Certifying the spin gap of an acyclic C₁₁H₁₃ cation in the Hubbard model

The neutral parent is C₁₁H₁₃, with the SMILES [CH2]C(=C)C(C=C)=C(C=C)C=C. Its 11 carbons, numbered in that order, have one π orbital each, and the 10 bonds are 1–2–3, 4–5–6, 7–8–9, 10–11, 2–4, 4–7 and 7–10. The Hamiltonian is H = −t Σ hᵢⱼ + U Σ nᵢ↑nᵢ↓, where hᵢⱼ = Σσ (c†ᵢσ cⱼσ + h.c.) hops along a bond. Here t = 1 and U = 1.5, so energies are in units of t.

For 10 π electrons in this finite lattice model, E(S) is the lowest energy with total spin S. Which spin lies lowest, and by how much?

Bounds are rounded outwards (lower ones down, upper ones up). Gaps and ratios come from the rounded numbers.

The Hückel levels are ±2.226, ±1.602, ±1.168, ±1, ±0.340 and 0, so 10 free electrons close a shell below a gap of 0.340. Atom by atom, the frontier orbitals are (0.21, 0.07, 0.21, −0.40, 0.15, 0.46, −0.36, 0.14, 0.41, 0.14, 0.41) at −0.340 and (0.71, 0, −0.71, 0, 0, 0, 0, 0, 0, 0, 0) at 0. The table has the first four of the six possible spins.

S | multiplets | free electrons | E(S) ≤ (Lanczos vector)
0 | 60,984 | −12.67 | −9.6497
1 | 98,010 | −12.33 | −9.6342
2 | 45,375 | −10.99 | −8.6004
3 | 8,470 | −8.82 | −7.0464

The trial states suggest Δ = E(1) − E(0) ≈ 0.0155, but a positive lower bound on Δ needs a lower bound on E(1) above −9.6497. We minimize ⟨H⟩ over moments for which ⟨A†B⟩ is a positive semidefinite matrix, and verify the dual solution in interval arithmetic. The sector enters as ⟨A†Z⟩ = 0 for Z = Σnᵢ − 10 and the total Sᶻ − S and S⁺, which annihilate a multiplet's top state. Moments are averaged over the four permutations of the atoms that preserve H. Rung 0 draws A and B from 1, cᵢσ, nᵢ, nᵢ↑nᵢ↓, cᵢ↑cᵢ↓ and the spins Sᵢ, and each later rung adds a family, all together with adjoints, spin-rotated images and i ↔ j.

rung | added | moments | seconds | E(0) ≥ | E(1) ≥ | Δ ≥ | Δ ≤
0 | – | 237 and 431 | 0.5 | −12.6709 | −12.3314 | −2.6817 | 3.0367
1 | nᵢ↓cᵢ↑ on the 11 atoms | 330 and 617 | 0.7 | −10.1732 | −9.9220 | −0.2723 | 0.5390
2 | Sᶻᵢcⱼ↑ + S⁻ᵢcⱼ↓ on the 10 bonds | 608 and 1196 | 2.7 | −9.9001 | −9.7468 | −0.0971 | 0.2659
3 | Sᶻᵢcₖ↑ + S⁻ᵢcₖ↓ on the 12 pairs i, k two bonds apart | 1106 and 2321 | 12 | −9.7972 | −9.7066 | −0.0569 | 0.1630
4 | nᵢcⱼ↑ on the 10 bonds | 1648 and 3442 | 36 | −9.7788 | −9.6835 | −0.0338 | 0.1446
5 | c†ᵢσ cⱼσ′ and cᵢσ cⱼσ′ on the 10 bonds | 1877 and 4061 | 54 | −9.7683 | −9.6817 | −0.0320 | 0.1341

No rung proves Δ > 0: the last leaves 0.0475 between the bounds on E(1), which is 3.1 times the expected gap. The differences of each rung's two lower bounds, 0.2512, 0.1533, 0.0906, 0.0953 and 0.0866 from rung 1 on, are only estimates. At rung 2, a rotation-invariant mixture with only ⟨S²⟩ ≥ 2 has 608 moments and gives E(1) ≥ −9.9002, a loss of 0.1534. Keeping Sᶻ = 1 but dropping the condition on S⁺ gives −9.7468, with no loss at these digits.

Some uncertified moments at rung 5, beside the symmetry-averaged trial states', are:

moment | S = 0, optimum | S = 0, trial | S = 1, optimum | S = 1, trial
⟨Sᶻ₁⟩ | 0.000 | 0.000 | 0.304 | 0.309
⟨Sᶻ₂⟩ | 0.000 | 0.000 | −0.043 | −0.049
⟨Sᶻ₄⟩ | 0.000 | 0.000 | 0.084 | 0.091
⟨Sᶻ₅⟩ | 0.000 | 0.000 | −0.014 | −0.021
⟨Sᶻ₆⟩ | 0.000 | 0.000 | 0.117 | 0.120
⟨Sᶻ₇⟩ | 0.000 | 0.000 | 0.064 | 0.068
⟨Sᶻ₈⟩ | 0.000 | 0.000 | −0.010 | −0.015
⟨Sᶻ₉⟩ | 0.000 | 0.000 | 0.101 | 0.102
⟨h₁₂⟩ | 1.206 | 1.226 | 1.178 | 1.189
⟨h₂₄⟩ | 0.828 | 0.787 | 0.871 | 0.855
⟨h₄₅⟩ | 0.999 | 0.886 | 1.018 | 1.002
⟨h₄₇⟩ | 1.096 | 1.272 | 0.985 | 1.000
⟨h₅₆⟩ | 1.554 | 1.665 | 1.534 | 1.559
⟨h₇₈⟩ | 0.951 | 0.865 | 0.985 | 0.967
⟨h₈₉⟩ | 1.591 | 1.676 | 1.558 | 1.581
electrons per orbital at −1.000 | 1.941 | 1.943 | 1.932 | 1.940
electrons per orbital at −0.340 | 1.377 | 1.864 | 0.995 | 0.992
electrons per orbital at 0.000 | 0.590 | 0.078 | 0.991 | 1.000
electrons per orbital at 0.340 | 0.088 | 0.099 | 0.086 | 0.049

For other values of U the first rungs give these lower bounds on Δ.

U | E(0) ≤ | E(1) ≤ | difference | rung 1 | rung 2 | rung 3
1 | −10.538 | −10.433 | 0.105 | −0.041 | 0.046 | 0.068
2 | −8.873 | −8.927 | −0.054 | −0.501 | −0.230 | −0.171
4 | −6.775 | −6.876 | −0.101 | −1.070 | −0.500 | −0.389
8 | −4.852 | −4.927 | −0.075 | −1.490 | −0.664 | −0.512
16 | −3.598 | −3.641 | −0.043 | −1.659 | −0.694 | −0.529